Choosing N-representability conditions beyond P, Q and G: the valence electrons of LiGe at 2.90 Å

LiGe, with its nuclei 2.90 Å apart along z. We keep 5 electrons in 8 delocalized ROHF/def2-SVP orbitals of the quartet, named by their main parts, and freeze the other 30. Filled in the mean field: 1 = σ(Li–Ge). Half filled: 2 = σ′(Li–Ge), 3 = px(Ge), 4 = py(Ge). Empty: 5 = sp(Li) + σ*(Li–Ge), 6 = px(Li), 7 = py(Li), 8 = sp(Li) − σ*(Li–Ge).

H = Σ h_pq E_pq + ½ Σ (pq|rs)(E_pq E_rs − δ_qr E_ps), where E_pq = a_p†a_q + b_p†b_q, and a and b annihilate up and down electrons. Our bounds are for this finite model, defined by these rounded integrals, with h_pq = h_qp, (pq|rs) = (qp|rs) = (rs|pq) and all others zero. Repulsion integrals under 12 were replaced by their mean field. All energies are in millihartree.
h11 = −1752, h22 = −1311, h33 = −1341, h44 = −1341, h55 = −743, h66 = −789, h77 = −789, h88 = −987, h12 = 29, h15 = 12, h18 = −174, h25 = 162, h28 = −111, h36 = 133, h47 = 133, h58 = 150
(11|11) = 388, (11|22) = 310, (11|33) = 332, (11|44) = 332, (11|55) = 153, (11|66) = 186, (11|77) = 186, (11|88) = 275, (22|22) = 291, (22|33) = 269, (22|44) = 269, (22|55) = 168, (22|66) = 198, (22|77) = 198, (22|88) = 255, (33|33) = 320, (33|44) = 284, (33|55) = 145, (33|66) = 180, (33|77) = 172, (33|88) = 241, (44|44) = 320, (44|55) = 145, (44|66) = 172, (44|77) = 180, (44|88) = 241, (55|55) = 255, (55|66) = 224, (55|77) = 224, (55|88) = 191, (66|66) = 253, (66|77) = 224, (66|88) = 211, (77|77) = 253, (77|88) = 211, (88|88) = 253
(12|12) = 64, (13|13) = 68, (14|14) = 68, (18|18) = 36, (23|23) = 18, (24|24) = 18, (25|25) = 20, (26|26) = 17, (27|27) = 17, (28|28) = 39, (34|34) = 18, (36|36) = 21, (47|47) = 21, (56|56) = 35, (57|57) = 35, (58|58) = 22, (67|67) = 15, (68|68) = 17, (78|78) = 17
(11|15) = −12, (11|18) = 59, (11|25) = −53, (11|28) = 39, (11|36) = −48, (11|47) = −48, (11|58) = −40, (22|18) = 23, (22|25) = −37, (22|28) = 14, (22|36) = −21, (22|47) = −21, (22|58) = −29, (33|12) = −12, (33|18) = 39, (33|25) = −39, (33|28) = 26, (33|36) = −43, (33|47) = −35, (33|58) = −31, (44|12) = −12, (44|18) = 39, (44|25) = −39, (44|28) = 26, (44|36) = −35, (44|47) = −43, (44|58) = −31, (55|12) = 22, (55|25) = 21, (55|28) = −20, (55|36) = 18, (55|47) = 18, (55|58) = 31, (66|12) = 28, (66|25) = 14, (66|28) = −31, (66|36) = 19, (66|47) = 14, (77|12) = 28, (77|25) = 14, (77|28) = −31, (77|36) = 14, (77|47) = 19, (88|12) = 26, (88|15) = −13, (88|18) = 32, (88|25) = −19, (88|58) = −16
(12|15) = −20, (12|18) = 17, (12|28) = −27, (12|36) = 18, (12|47) = 18, (13|16) = −18, (13|26) = 16, (13|68) = −15, (14|17) = −18, (14|27) = 16, (14|78) = −15, (15|18) = −12, (18|28) = 13, (18|36) = −12, (18|47) = −12, (25|28) = −19, (25|36) = 15, (25|47) = 15, (25|58) = 14, (26|56) = 18, (26|68) = −14, (27|57) = 18, (27|78) = −14, (28|36) = −21, (28|47) = −21, (36|47) = 17

How cheaply can we bound the energy E of the lowest quartet to within 1? The variational 2-RDM (two-electron reduced density matrix) lower bound, or bootstrap, is a semidefinite program. Its unknowns are the one- and two-body moments (expectation values), and it minimizes ⟨H⟩ under conditions that the true state meets. The moments that it finds, the minimizer, need not be those of any state. They can be taken real, and averaged over spin rotations and the changes of orbitals' signs that leave H unchanged. For an open shell, averaging over rotations makes the program smaller but the bound weaker. We start with the sum rules ⟨N⟩ = 5, ⟨E_pq N⟩ = 5⟨E_pq⟩ and ⟨S²⟩ = 15/4, and with ⟨O†O⟩ ≥ 0 for every O that removes two electrons (the P condition), adds two (Q) or moves one (G). At each step we try further conditions, going on to larger ones, up to a limit, if none gains much. We shortlist them by their results, and from that list keep the cheapest that meets the target, or else the cheapest that gains at least half as much as the best.

For orbital 1, say, α1 = a1†a1, β1 = b1†b1, α1′ = 1 − α1, n1 = E11, m1 = 2 − n1, q1 = n1 − 1, S1 is its spin, and z1 and s1 project on zero and single occupation. A configuration lists the number of electrons in each orbital. The upper bound comes from a truncated configuration-interaction (CI) trial state, here CISD (up to two electrons moved from 21110000), at −4606.96. Its main configurations, with their weights rounded down, are 21110000 96.2%, 20111000 0.39%, 11110001 0.32%, 20011100 0.27%, 20101010 0.27%, 20010101 0.26%. We build several such states with the help of full CI, which is affordable here, and pick one with a small error. Full CI also guides the search, by showing how much is left to gain. Numbers are computed in floating point unless they are called proved. Proved bounds are rounded outwards. Unproved energies and gains can be off by 1 in their last digit, as we round them so that they add up. Working uses the printed numbers, an expectation value given without working uses the unrounded moments, and a 0 may be a small number rounded.

Step 1. P, Q and G give −4616.61, which leaves a gap of 9.65. We show a few of the moments, rounded, in units of 10⁻⁴. We mostly pick ones that differ a lot from the trial state's, or that a test below depends on.
moment | meaning | trial state | minimizer
m1 | holes in σ(Li–Ge) | 204 | 554
n5 | electrons in orbital 5 | 116 | 384
z1 | σ(Li–Ge) empty | 50 | 239
S1·S3 | spin correlation of σ(Li–Ge) and px(Ge) | 13 | 95
S1·S4 | spin correlation of σ(Li–Ge) and py(Ge) | 13 | 95
E81 | an electron from σ(Li–Ge) to orbital 8 | 85 | 174
E82 | an electron from σ′(Li–Ge) to orbital 8 | −251 | −264
Against the trial state, the minimizer changes the terms of H that move no electrons by +19.1. Among the others, it saves most on moving an electron from σ(Li–Ge) to orbital 8 (−2.3), then an electron from σ′(Li–Ge) to orbital 8 (−2.1), then a pair from σ(Li–Ge) to orbital 8 (−1.9).

Erdahl's T1 condition is ⟨O†O + OO†⟩ ≥ 0 for any sum O of products of three annihilators. The three-body terms cancel. T2 is like T1, but for products of a creator followed by two annihilators. The negative eigenvalues of the whole T1 matrix, over spin orbitals, add up to −1607 in those units, with most weight on products of the orbitals 138 (7%), 148 (7%), 134 (7%) and 136 (6%). Those of T2 add up to −7928, led by 1†12 (4%), 1†13 (4%), 1†14 (4%) and 2†13 (3%).

To find the numbered tests, we scan thousands of simple inequalities at the minimizer, and pick a few that it breaks, favouring short ones with a large estimated gain.

(1) The spin of py(Ge) can couple to σ(Li–Ge) only while that holds one electron, and S1·S4 is −¾ in a singlet and ¼ in a triplet. So S1·S4 ≤ ¼ s1.
⟨¼ s1 − S1·S4⟩ = ¼(76) − 95 = −76, which is impossible. The trial state gives 12.8. Mixing in 76/88.8 ≈ 86% of the trial state would repair it, so alone it can close at most that much of the gap.

(2) X = β1′ + β4 − α1′ takes integer values, so X(X − 1) ≥ 0.
⟨½X(X − 1)⟩ = ⟨α1′ − α1′β1′ − α1′β4 + β1′β4⟩ = 277 − 239 − 184 + 121 = −25, which is impossible. The trial state gives 43.

Braces limit O to some orbitals. Three sets in braces give the orbitals for each of O's three factors. Doublet or quartet limits O to that spin. We can ask that a few orbitals have a positive reduced density matrix, with only the electron numbers and spins that the other orbitals can complete. Its higher moments are new unknowns, shared with any other condition on those orbitals.
A condition's cost is its number of Lagrange multipliers: one for an equation or inequality, and r(r + 1)/2 for each spin block with r rows, which makes 6304 for P, Q and G. Its least eigenvalue is that of its matrix at the current minimizer, in the moments' units, with a row for each distinct product of operators. Its gain is the rise in the bound when we add it and solve again. A density matrix has a row for each allowed state. Higher moments are chosen to make the least eigenvalue as large as possible, even where kept conditions share them.
To search for good orbitals for a type of condition, we estimate the gains of many choices, solve with up to three of the most promising, and list the best. Other candidates may just take the orbitals of a numbered test. In all we solve with 12 conditions, and list 8.
condition | cost | least eigenvalue | gain
(1) alone | 1 | – | 0.62
density matrix of {1,4} | 14 | −38 | 0.70
(2) for every choice of orbitals | 56 | – | 0.16
quartet T1 on {1,2,3,4,5,6} | 210 | 105 | 0.00
T2 on {1,2,8} | 423 | −76 | 0.81
density matrix of {1,2,4,7} | 438 | −6.5 | 2.73
T1 on {1,2,3,6,8} | 875 | −64 | 0.48
T2 on {1,4,7,8}†{1,2}{1,4,7} | 1200 | −148 | 1.56
We keep the density matrix of {1,2,4,7}, and the gap falls to 6.92.

Step 2.
moment | meaning | trial state | minimizer
m1 | holes in σ(Li–Ge) | 204 | 407
n5 | electrons in orbital 5 | 116 | 280
z1 | σ(Li–Ge) empty | 50 | 165
S1·S3 | spin correlation of σ(Li–Ge) and px(Ge) | 13 | 61
E81 | an electron from σ(Li–Ge) to orbital 8 | 85 | 142

The negative eigenvalues of T1 add up to −793, led by 138 (11%), 128 (10%), 123 (9%) and 136 (9%). Those of T2 add up to −5300, led by 1†12 (4%), 1†13 (4%), 2†18 (3%) and 2†13 (2%).

(3) W = S1·S2 − 3 S1·S3 vanishes unless σ(Li–Ge) has an unpaired electron. If only orbital 2 has one too, W ≥ −¾, and if only 3 has, W ≥ −¾. If both have, W is −½ in the quartet and ½ ± ½√13 in the doublets. So, rounding down, W ≥ −(11/8) s1.
⟨(11/8) s1 + S1·S2 − 3 S1·S3⟩ = (11/8)(77) + (−7) − 3(61) ≈ −84, which is impossible. The trial state gives 82. So alone it can close at most 84/166 ≈ 51% of the gap.

T2′ extends T2 by letting each of its two squares add its own single annihilators, on any of the same orbitals, to O.
We solve with 13 conditions, and list 8.
condition | cost | least eigenvalue | gain
(3) alone | 1 | – | 0.14
(3) for every choice of orbitals | 336 | – | 0.17
T2 on {1,2,8} | 423 | −43 | 0.49
density matrix of {1,2,5,8} | 438 | −3.3 | 2.44
quartet T1 on {1,2,3,4,5,6,7} | 630 | 74 | 0.00
T2′ on {1,6,8}†{1,2}{1,3,6} | 1066 | −102 | 1.11
T2 on {1,5,6,8}†{1,2}{2,3,6} | 1200 | −99 | 1.22
T2 on {1,4,7,8}†{1,2}{1,4,7} | 1200 | −7.5 | 0.04
The last addition has cut the gain of T2 on {1,4,7,8}†{1,2}{1,4,7} from 1.56 to 0.04. We keep the density matrix of {1,2,5,8}, and the gap falls to 4.48.

Step 3.
moment | meaning | trial state | minimizer
m1 | holes in σ(Li–Ge) | 204 | 355
z1 | σ(Li–Ge) empty | 50 | 120
S1·S3 | spin correlation of σ(Li–Ge) and px(Ge) | 13 | 49
S3·S6 | spin correlation of px(Ge) and px(Li) | 0 | −50
E63 | an electron from px(Ge) to px(Li) | 432 | 546

The negative eigenvalues of T1 add up to −460, led by 123 (15%), 133 (12%), 136 (11%) and 138 (8%). Those of T2 add up to −3219, led by 1†13 (4%), 3†12 (3%), 6†33 (3%) and 1†12 (2%).

(4) Let T = S3 + S6, the spin of px(Ge) and px(Li), and R = S − T. They must couple to spin 3/2, so T·S = ½(S² + T² − R²) is 0 if T² = 0, and otherwise has these ranges: T² = ¾, −¾ to 5/4; T² = 2, −3/2 to 5/2. So 5 T² − 3 T·S ≥ 0.
⟨T²⟩ = ⟨¾ s3 + ¾ s6 + 2 S3·S6⟩ = ¾(9844) + ¾(171) + 2(−50) ≈ 7411
⟨T·R⟩ = ⟨S1·S3 + S2·S3 + S3·S4 + S3·S5 + S3·S7 + S3·S8 + S1·S6 + S2·S6 + S4·S6 + S5·S6 + S6·S7 + S6·S8⟩ = 49 + 2446 + 2429 + 27 + 31 + (−6) + 20 + (−9) + 30 + 10 + 7 + 10 = 5044
With T·S = T² + T·R, ⟨5 T² − 3 T·S⟩ = ⟨2 T² − 3 T·R⟩ = 2(7411) − 3(5044) = −310, which is impossible. The trial state gives 0.5.

(5) The spin of px(Ge) can couple to σ(Li–Ge) only while that holds one electron. So S1·S3 ≤ ¼ s1.
⟨¼ s1 − S1·S3⟩ = ¼(115) − 49 = −20.25, which is impossible. The trial state gives 12.8.

We solve with 11 conditions, and list 8.
condition | cost | least eigenvalue | gain
(4) alone | 1 | – | 0.30
(4) for every choice of orbitals | 28 | – | 0.32
(5) for every choice of orbitals | 56 | – | 0.12
T2′ on {1,6}†{1,3}{2,3} | 274 | −42 | 0.20
T2 on {1,2,3} | 423 | −47 | 0.18
density matrix of {1,2,3,6} | 438 | −4.0 | 1.74
T2 on {1,5,6,8}†{1,2}{2,3,6} | 1200 | −63 | 0.52
T1 on {1,6,8}{1,2,6,8}{1,2,3,5,6} | 1411 | −36 | 0.24
We keep the density matrix of {1,2,3,6}, and the gap falls to 2.74.

Step 4.
moment | meaning | trial state | minimizer
s3 | px(Ge) singly occupied | 9869 | 9800
s4 | py(Ge) singly occupied | 9869 | 9800
S4·S7 | spin correlation of py(Ge) and py(Li) | 0 | −17
S4·S8 | spin correlation of py(Ge) and orbital 8 | 16 | 25
E63 | an electron from px(Ge) to px(Li) | 432 | 442
Against the trial state, the minimizer changes the terms of H that move no electrons by +6.46. Among the others, it saves most on moving an electron from px(Ge) to px(Li) (−0.80), then an electron from py(Ge) to py(Li) (−0.80), then a pair from σ(Li–Ge) to orbital 8 (−0.72).

The negative eigenvalues of T1 add up to −112, led by 118 (17%), 138 (10%), 148 (10%) and 134 (9%). Those of T2 add up to −1273, led by 6†34 (3%), 7†34 (3%), 2†18 (3%) and 3†18 (2%).

(6) Let T = S4 + S7, the spin of py(Ge) and py(Li), and R = S − T. They must couple to spin 3/2, so T·S = ½(S² + T² − R²) is 0 if T² = 0, and otherwise has these ranges: T² = ¾, −¾ to 5/4; T² = 2, −3/2 to 5/2. So 5 T² − 3 T·S ≥ 0.
⟨T²⟩ = ⟨¾ s4 + ¾ s7 + 2 S4·S7⟩ = ¾(9800) + ¾(171) + 2(−17) ≈ 7444
⟨T·R⟩ = ⟨S1·S4 + S2·S4 + S3·S4 + S4·S5 + S4·S6 + S4·S8 + S1·S7 + S2·S7 + S3·S7 + S5·S7 + S6·S7 + S7·S8⟩ = 12 + 2417 + 2418 + 29 + 37 + 25 + 8 + 9 + 37 + 10 + 6 + 10 = 5018
With T·S = T² + T·R, ⟨5 T² − 3 T·S⟩ = ⟨2 T² − 3 T·R⟩ = 2(7444) − 3(5018) = −166, which is impossible. The trial state gives 0.5.

(7) While py(Ge) holds one electron, the other orbitals have spin 1 or 2, to make 3/2 in all. Then S4·S = ½(S² + S4² − (S − S4)²) is 5/4 or −¾. So S4·S ≤ (5/4) s4.
⟨S4·S⟩ = ⟨¾ s4 + S1·S4 + S2·S4 + S3·S4 + S4·S5 + S4·S6 + S4·S7 + S4·S8⟩ = ¾(9800) + 12 + 2417 + 2418 + 29 + 37 + (−17) + 25 = 12271
⟨(5/4) s4 − S4·S⟩ = (5/4)(9800) − 12271 = −21, which is impossible. The trial state gives 0.1.

We solve with 22 conditions, and list 12. From a long list like this one we also drop some at random, but never the best of all.
condition | cost | least eigenvalue | gain
(6) alone | 1 | – | 0.17
(7) for every choice of orbitals | 8 | – | 0.18
density matrix of {3,4,6,7} | 438 | −0.99 | 0.28
quartet T1 on {1,2,3,4,5,6,7} | 630 | 52 | 0.00
T2′ on {3,4,6,7}†{3,4,6}{3,4,6} | 1068 | −13 | 0.09
T2 on {1,5,6,8}†{1,2}{2,3,6} | 1200 | 2.3 | 0.00
T1 on {1,2,3,4,6,8} | 2695 | −7.1 | 0.01
T2′ on {3,4,6,7} | 2928 | −23 | 0.12
T1 on {1,2,3,4,6,7,8} | 6958 | −17 | 0.14
all of T1 | 15792 | −24 | 0.36
T2′ on {1,3,4,6,7,8}†{1,2,3,4}{2,3,4,7,8} | 23670 | −24 | 0.30
T2′ on {1,2,3,4,5,6,7,8}†{1,2,3,4,8}{1,2,4,6,8} | 48876 | −38 | 0.97
We keep T2′ on {1,2,3,4,5,6,7,8}†{1,2,3,4,8}{1,2,4,6,8}, and the gap falls to 1.77.

Step 5.
moment | meaning | trial state | minimizer
s3 | px(Ge) singly occupied | 9869 | 9791
s4 | py(Ge) singly occupied | 9869 | 9787
S3·S7 | spin correlation of px(Ge) and py(Li) | 30 | 36
E74 | an electron from py(Ge) to py(Li) | 432 | 380
E81 | an electron from σ(Li–Ge) to orbital 8 | 85 | 144

The negative eigenvalues of T1 add up to −79, led by 134 (24%), 124 (13%), 123 (12%) and 122 (10%). Those of T2 add up to −256, led by 1†14 (5%), 1†12 (5%), 6†34 (5%) and 7†34 (4%).

(8) While px(Ge) holds one electron, the other orbitals have spin 1 or 2, to make 3/2 in all. Then S3·S = ½(S² + S3² − (S − S3)²) is 5/4 or −¾. So S3·S ≤ (5/4) s3.
⟨S3·S⟩ = ⟨¾ s3 + S1·S3 + S2·S3 + S3·S4 + S3·S5 + S3·S6 + S3·S7 + S3·S8⟩ = ¾(9791) + 13 + 2408 + 2419 + 25 + (−1) + 36 + 18 ≈ 12261
⟨(5/4) s3 − S3·S⟩ = (5/4)(9791) − 12261 = −22.25, which is impossible. The trial state gives 0.1.

We solve with 6 conditions, and list 5.
condition | cost | least eigenvalue | gain
(8) alone | 1 | – | 0.04
density matrix of {1,2,3,4} | 438 | −0.38 | 0.21
quartet T1 | 1596 | 23 | 0.00
all of T1 | 15792 | −10 | 0.12
T2 on {1,2,3,4,6,7,8}†{1,2,3,4,8}{1,2,3,4,6,7,8} | 59640 | −9.1 | 0.16
We keep the density matrix of {1,2,3,4}, and the gap falls to 1.56.

Step 6.
moment | meaning | trial state | minimizer
q4 | excess electrons in py(Ge) | −94 | −146
s3 | px(Ge) singly occupied | 9869 | 9809
s4 | py(Ge) singly occupied | 9869 | 9807
E74 | an electron from py(Ge) to py(Li) | 432 | 395
E81 | an electron from σ(Li–Ge) to orbital 8 | 85 | 150

The negative eigenvalues of T1 add up to −35, led by 124 (21%), 148 (18%), 123 (13%) and 118 (6%). Those of T2 add up to −185, led by 1†14 (6%), 8†17 (5%), 2†18 (3%) and 1†12 (3%).

We solve with 5 conditions, and list 4.
condition | cost | least eigenvalue | gain
density matrix of {3,4,6,7} | 438 | −0.17 | 0.04
quartet T1 | 1596 | 22 | 0.00
T2′ on {1,2,4,5,6,7,8}†{1,2,3,8}{1,2,4,7} | 26764 | −17 | 0.13
T2 on {1,2,3,4,6,7,8}†{1,2,3,4,8}{1,2,3,4,6,7,8} | 59640 | −7.5 | 0.05
We keep T2′ on {1,2,4,5,6,7,8}†{1,2,3,8}{1,2,4,7}, and the gap falls to 1.43.

In one more step we solve with 5 conditions, but the one that we would keep narrows the gap by only 3%. We stop without it.

These six additions cost 77392, and fall short of the target. Leaving out each addition in turn would lose 0.33, 0.42, 0.29, 0.49, 0.20 and 0.13. For comparison, P, Q and G would leave 5.97 with all of T1 at a cost of 15792, or 1.16 with all of T2′ at a cost of 164856.

For the member of the multiplet with Sz = S, which S₊ annihilates, instead of the average over rotations, P, Q and G alone would cost 18200 and leave an energy gap of 1.35.

For the conditions that we kept, the Lagrange multipliers write H as a constant plus terms with nonnegative expectation values (a sum-of-squares certificate, too long to print). Rounding them and the trial state, checking in exact arithmetic and rounding the result outwards proves −4608.40 ≤ E ≤ −4606.95.
Evaluating the certificate in the trial state shows where the remaining gap is, rounded so as to add up: 0.19 in P, 0.10 in Q, 0.34 in G, 0.07 in the density matrix of {1,2,4,7}, 0.10 in the density matrix of {1,2,5,8}, 0.06 in the density matrix of {1,2,3,6}, 0.45 in T2′ on {1,2,3,4,5,6,7,8}†{1,2,3,4,8}{1,2,4,6,8}, 0.02 in the density matrix of {1,2,3,4} and 0.10 in T2′ on {1,2,4,5,6,7,8}†{1,2,3,8}{1,2,4,7}. Full CI gives −4607.62, so 0.66 of the gap is the trial state's own error.